Relaxation rate of a birth–death process with cooperatively repressed production

A count n = 0, 1, 2, … rises by one at rate b(n) = 50/(n² + 4) (cooperatively repressed production) and falls by one at rate d(n) = 0.5 min(n, 3) + max(n − 3, 0) (service + impatience). Bound the generator's gap Δ, with no cut-off on n.

Bounds are rounded outwards (lower ones down, upper ones up), and the constant B in Hardy's inequality is rounded up. Percentages come from the printed bounds.

For any observable f, the differences f(n+1) − f(n) decay under a tridiagonal matrix whose row n is −d(n), a(n) = b(n) + d(n+1), −b(n+1). Constants drop out, so its lowest level is Δ. A positive trial vector with successive ratios v(n) gives Chen's Barta-type bound Δ ≥ inf κ(n), κ = a(n) − d(n)/v(n−1) − b(n+1)v(n).
With v = 1, κ = (n⁴ + 2n³ + 9n² + 108n + 70)/[(n² + 2n + 5)(n² + 4)] for n ≥ 3, and runs 3, 4.25, 151/52, 61/26, 103/58, 1.47, …. Its infimum is the limit n → ∞, so Δ ≥ 1.
With v = 9/8, κ = (4n⁵ + 38n⁴ + 96n³ + 77n² + 3920n + 1500)/[36(n² + 2n + 5)(n² + 4)] for n ≥ 3, and runs 1.75, 3.52, 593/234, 2.20, 1.84, 1.71, 179/106, 1.73, 1.80, …. Its least value is at n = 6, so Δ ≥ 179/106.

From π(n+1)/π(n) = b(n)/d(n+1), the equilibrium π runs 0.00022, 0.0054, 0.0541, 0.2255, 0.3469, 0.2478, 0.0949, 0.0216, 0.0031, …, with median 4. Hardy's inequality gives Δ ≥ 1/(4B), where B is the largest product of a tail's probability and the resistance Σ1/(πb) between it and the median. From the unrounded π, the largest on each side are 0.2853 × 1.153 for n ≤ 3 and 0.3678 × 1.153 for n ≥ 5. So Δ ≥ 1/(4 × 0.425) ≥ 0.588.

To force κ ≥ x, take p(n) = b(n+1)v(n) from the pivots p(n) = a(n) − x − b(n)d(n)/p(n−1):
n | b | d | a | p at x = 1.92, rounded down | at 1.93, up
0 | 12.5 | 0 | 13 | 11.08 | 11.07
1 | 10 | 0.5 | 11 | 8.628 | 8.619
2 | 6.25 | 1 | 7.75 | 5.105 | 5.095
3 | 50/13 | 1.5 | 165/26 | 3.296 | 3.284
4 | 2.5 | 2.5 | 6 | 2.183 | 2.167
5 | 50/29 | 3.5 | 361/58 | 1.539 | 1.51
6 | 1.25 | 4.5 | 6.75 | 1.175 | 1.095
7 | 50/53 | 5.5 | 789/106 | – | 0.7749
8 | 25/34 | 6.5 | 140/17 | – | 0.1376
9 | 10/17 | 7.5 | 309/34 | – | −24.9
As p(6) ≥ (6/5)b(7), continue with v = 6/5. Then κ(7 + j) − 1.92 ≥ (50j⁵ + 1499j⁴ + 17220j³ + 86655j² + 166400j + 62396)/[300(j² + 14j + 53)(j² + 16j + 68)] ≥ 0, so Δ ≥ 1.92. The pivot −24.9 shows that a finite block has a level at or below 1.93, so Δ ≤ 1.93.

The same two tests, with x optimized:
pivots kept | tail v | Δ ≥ | Δ ≤ | width over the best upper bound | seconds
2 | 5/4 | 1.844 | 9.56 | 400% | 0.2
3 | 5/4 | 1.844 | 6.21 | 226% | 0.2
5 | 9/7 | 1.894 | 2.90 | 52% | 0.2
6 | 11/9 | 1.915 | 2.28 | 19% | 0.2
8 | 7/6 | 1.92758 | 1.946 | 0.96% | 0.2
9 | 8/7 | 1.92783 | 1.9302 | 0.12% | 0.2
11 | 10/9 | 1.92786 | 1.92788 | 0.0010% | 0.2

So 1.92786 ≤ Δ ≤ 1.92788, a width of 0.0010% of the upper bound. Hardy reaches 30% of that bound, and v = 9/8 reaches 88%. The test function n has ⟨b⟩/Var n ≈ 2.70/1.35, about 1.04 times that bound (uncertified).